Sums of squares for the gap of a spin-1 chain with a polarized valence bond

On an infinite chain with the spin-1 states |+⟩, |0⟩, |−⟩, Ω has amplitudes ⋯A(s₁)A(s₂)⋯, where
A(+) = [[0,6], [0,0]]
A(0) = [[1,0], [0,2]]
A(−) = [[0,0], [−1,0]]
In H = Σhᵢ, each h projects 2 adjacent sites on the kernel of their density matrix in Ω. Bound the bulk gap Δ.

All bounds are rounded outwards (lower ones down, upper ones up). The percentage width comes from the printed bounds, as does the percentage after “at least”, which is rounded down.

The entries of A(s₁)A(s₂) give the 2-site states that occur in Ω:
(1,1): −6|+−⟩ + |00⟩
(1,2): 12|+0⟩ + 6|0+⟩
(2,1): −2|0−⟩ − |−0⟩
(2,2): 4|00⟩ − 6|−+⟩
They span 4 of 9 dimensions. Products of length 2 span all 2×2 matrices and 3 sites have exactly 4 zero-energy states. So on any longer stretch those differ only by their end indices, and Ω is the infinite chain's only one. The range of h, split into the parts P that it does not mix, is the orthogonal complement, spanned by these orthogonal vectors (squared norms in brackets):
P₁: φ₁ = |++⟩ (1)
P₂: φ₂ = |−−⟩ (1)
P₃: φ₃ = |+0⟩ − 2|0+⟩ (5)
P₄: φ₄ = |+−⟩ + 6|00⟩ + 4|−+⟩ (53)
P₅: φ₅ = |0−⟩ − 2|−0⟩ (5)

The transfer map E(X) = ΣA(s)XA(s)ᵀ is [[1,36], [1,4]] on X₁₁,X₂₂ and 2 on X₁₂ (likewise transposed). From (x − 2)²(x² − 5x − 32) = 0 its top eigenvalue is λ = (5 + 3√17)/2, with left eigenvector L = diag(1, 7.685) and right R = diag(1, 0.2135). The next in modulus is −3.685, so the correlation length is 1.17.

Upper bound. Superpose, with phases zˣ = e^(ikx), the states in which site x has B in place of A, where B(+) = 0, B(0) = e₁₁, B(−) = −e₂₁ in matrix units eᵢⱼ. A term of H feels only the copies with B under it, and each φ with N ≠ 0 contributes (from unrounded λ, L and R, here and below):
φ | N = ⟨φ|BA + zAB⟩ | tr(N†LNR)/‖φ‖²
φ₃ | −12e₁₂ | 6.1477
φ₄ | 6e₁₁ − 24e₂₂ | 18.507
φ₅ | 2e₂₁ | 6.1477
The sum 30.80, over λ²tr(LR) = 199.1, is the energy per site: 0.1547 at k = π. Less their component 0.379 along Ω, copies 0,1,2,3 sites apart overlap by 0.235, −0.0998, 0.0424, −0.0180, and the Fourier sum of all overlaps is the squared norm per site, 0.5821. So Δ ≤ 0.266. The single mode Σₓe^(ikx)(Oₓ − ⟨O⟩)Ω with O = Sᶻ and k = π gives 0.266. Optimizing B on 1, 2, 3, 4, 5 sites (8, 24, 72, 216, 648 parameters, 2 s) gives Δ ≤ 0.2658, 0.25728, 0.257200, 0.257195, 0.257194 at k = π.

A short certificate, checked exactly, is M = 0.5{h₁,h₂} + 0.5{h₂,h₃} + {h₁,h₃} + ΣᵢΣ_P aᵢ(P) Pᵢ ≥ 0, where h = ΣP:
P | a₁, a₂, a₃ | 1 − Σa
P₁, P₂ | 0.1, 0.6, 0.07 | 0.23
P₃ | 0.13, 0.45, 0.19 | 0.23
P₄ | 0.21, 0.35, 0.21 | 0.23
P₅ | 0.19, 0.45, 0.13 | 0.23
The anticommutators have total weight 1 at each distance up to 2, as in H², and farther terms commute and have products ≥ 0. So the translates of M add up to at most H² − 0.23H, and Δ ≥ 0.23.

Lower bounds. Let εₘ be the least nonzero level of m consecutive terms with open ends. Terms more than 1 apart commute, so their products are ≥ 0, and ‖h‖ ≤ 1. Squaring the block and adding its translates, as Knabe did, then gives Δ ≥ (mεₘ − 1)/(m − 1). Gosset and Mozgunov's weights j(m + 1 − j) on the terms give (28/27)(ε₆ − 3/28) at m = 6. More flexibly, a semidefinite program makes Σᵢⱼhᵢhⱼ/(m − |i − j|) − γΣhᵢ/m + Y⊗1 − 1⊗Y ≥ 0 on the block, where Y acts on the excited states of m − 1 terms, within each class of strings that they connect. Over all translates Y cancels and only distant products are missing, so H² ≥ γH and Δ ≥ γ.
m | largest matrix | εₘ ≥ | Knabe | Gosset–Mozgunov | unknowns in Y | γ | seconds
2 | 7 | 0.4848 | none | none | 5 | 0.0361 | 0.04
3 | 19 | 0.4037 | 0.105 | 0.144 | 59 | 0.242 | 0.07
4 | 51 | 0.3557 | 0.140 | 0.185 | 525 | 0.25701 | 0.3
5 | 141 | 0.3294 | 0.161 | 0.204 | 4407 | 0.257122 | 18
6 | 393 | 0.3117 | 0.174 | 0.212 | – | not run | 0.4

What mattered at m = 4. Each version of that inequality is limited by a worst block state (uncertified), whose products at distance 0, 1, … add up to about the best γ, in units of its energy. With Y = 0 it has 16, 34, 34, 16% of its energy on successive terms, whereas Y forces equal shares.
version | % of its energy in the leading parts of h | products by distance | γ
Y = 0 | P₄: 55.9, P₃: 21.6, P₅: 21.6, the rest: 0.9 | 1.000, −0.877, 0.031, 0.0001 | 0.154
no products beyond distance 1 | P₄: 50, P₃: 23, P₅: 23, P₁: 2, the rest: 2 | 1.000, −0.820 | 0.179
full | P₄: 55, P₃: 22, P₅: 22, the rest: 1 | 1.000, −0.772, 0.029, 0.0001 | 0.25701
The best trial state puts <1, <1, 22, 56, 22% of its energy in P₁, P₂, P₃, P₄, P₅.

So 0.257122 ≤ Δ ≤ 0.257194, a width of 0.028% of the upper bound. The level ε₆ exceeds Δ by at least 21%. A ring of 9 sites has gap 0.296 (uncertified), but these bounds are for the infinite chain.